A sum of squares for two coupled anharmonic coordinates

(a) A particle in two dimensions has H = −∇² + V with V = x⁴/4 + 4x²y² + y⁴/2 − xy²/4 − y²/4 (ħ²/2m = 1). E₀ is its lowest energy. Enclose E₀ between a sum of squares and a Gaussian.
(b) As in (a), with V = x⁴ + 4x²y² + y⁴/2 − xy²/4 − y²/4.
(c) As in (a), with V = 4x⁴ + 4x²y² + y⁴/2 − xy²/4 − y²/4.

Bounds are rounded outwards (lower ones down, upper ones up). Gaps and percentages come from the rounded numbers as printed.

(a) For any real vector field W, H = ΣAᵢ†Aᵢ + U with Aᵢ = ∂ᵢ + Wᵢ and U = V + div W − |W|². So E₀ ≥ min U.

W = (3x/4, 3y/4) has div W = 3/2 and |W|² = 9x²/16 + 9y²/16, so
  U = x⁴/4 + 4x²y² + y⁴/2 − xy²/4 − 9x²/16 − 13y²/16 + 3/2
    = (1/4)(x² + y² − 233/200)² + (1/4)(y² − 47/100)² + (7/2)(xy − y/28)² + x²/50 + 3y²/5600 + 283/256
and E₀ ≥ 283/256 > 1.105.

Upper bound. Let ψ² be Gaussian with variances (α, β) and mean (x₀, 0), so that its kinetic energy is 1/(4α) + 1/(4β). Here ⟨V⟩ = x₀⁴/4 + 3x₀²α/2 + 3α²/4 + 4x₀²β + 4αβ + 3β²/2 − x₀β/4 − β/4. With α = 1/3, β = 1/3 and x₀ = 0, E₀ ≤ (3/4 + 3/4) + (1/12 + 4/9 + 1/6 − 1/12) = 19/9 < 2.112.

So 1.105 ≤ E₀ ≤ 2.112, a gap of 49% of the zero-point energy (2.07). Numerically (uncertified) E₀ ≈ 2.0391. On the same scale the lower bound misses it by 45%, and the upper by 3.5%.

(b) W = (x, y) has div W = 2 and |W|² = x² + y², so
  U = x⁴ + 4x²y² + y⁴/2 − xy²/4 − x² − 5y²/4 + 2
    = (x² + y²/2 − 3/4)² + (1/4)(y² − x/2 − 1)² + 3x²y² + (7/16)(x − 2/7)² + 129/112
and E₀ ≥ 129/112 > 1.151.

W = (4x/3, y) has div W = 7/3 and |W|² = 16x²/9 + y², so
  U = x⁴ + 4x²y² + y⁴/2 − xy²/4 − 16x²/9 − 5y²/4 + 7/3
    = (x² + 11y²/16 − 8/9)² + (7/256)(y² − 28/45)² + (21/8)(xy − y/21)² + y²/3360 + 49657/32400
and E₀ ≥ 49657/32400 > 1.532.

Upper bound. Here ⟨V⟩ = x₀⁴ + 6x₀²α + 3α² + 4x₀²β + 4αβ + 3β²/2 − x₀β/4 − β/4. With α = 1/3, β = 1/3 and x₀ = 0, E₀ ≤ (3/4 + 3/4) + (1/3 + 4/9 + 1/6 − 1/12) = 85/36 < 2.362.

So 1.532 ≤ E₀ ≤ 2.362, a gap of 36% of the zero-point energy (2.31). Numerically (uncertified) E₀ ≈ 2.2789. On the same scale the lower bounds 1.151 and 1.532 miss it by 49% and 32%, and the upper by 3.6%.

(c) W = (x, y) has div W = 2 and |W|² = x² + y², so
  U = 4x⁴ + 4x²y² + y⁴/2 − xy²/4 − x² − 5y²/4 + 2
    = 4(x² + y²/8 − 1/4)² + (7/16)(y² − 2x/7 − 8/7)² + 3x²y² + (27/28)(x − 4/27)² + 125/108
and E₀ ≥ 125/108 > 1.157.

W = (11x/6, y) has div W = 17/6 and |W|² = 121x²/36 + y², so
  U = 4x⁴ + 4x²y² + y⁴/2 − xy²/4 − 121x²/36 − 5y²/4 + 17/6
    = 4(x² + 11y²/32 − 995/2304)² + (7/256)(y² − 493/360)² + (5/4)(xy − y/10)² + 3x²/32 + 4123/2025
and E₀ ≥ 4123/2025 > 2.036.

Upper bound. Here ⟨V⟩ = 4x₀⁴ + 24x₀²α + 12α² + 4x₀²β + 4αβ + 3β²/2 − x₀β/4 − β/4. With α = 1/5, β = 2/5 and x₀ = 0, E₀ ≤ (5/4 + 5/8) + (12/25 + 8/25 + 6/25 − 1/10) = 563/200 = 2.815.

So 2.036 ≤ E₀ ≤ 2.815, a gap of 28% of the zero-point energy (2.80). Numerically (uncertified) E₀ ≈ 2.7644. On the same scale the lower bounds 1.157 and 2.036 miss it by 57% and 26%, and the upper by 1.8%.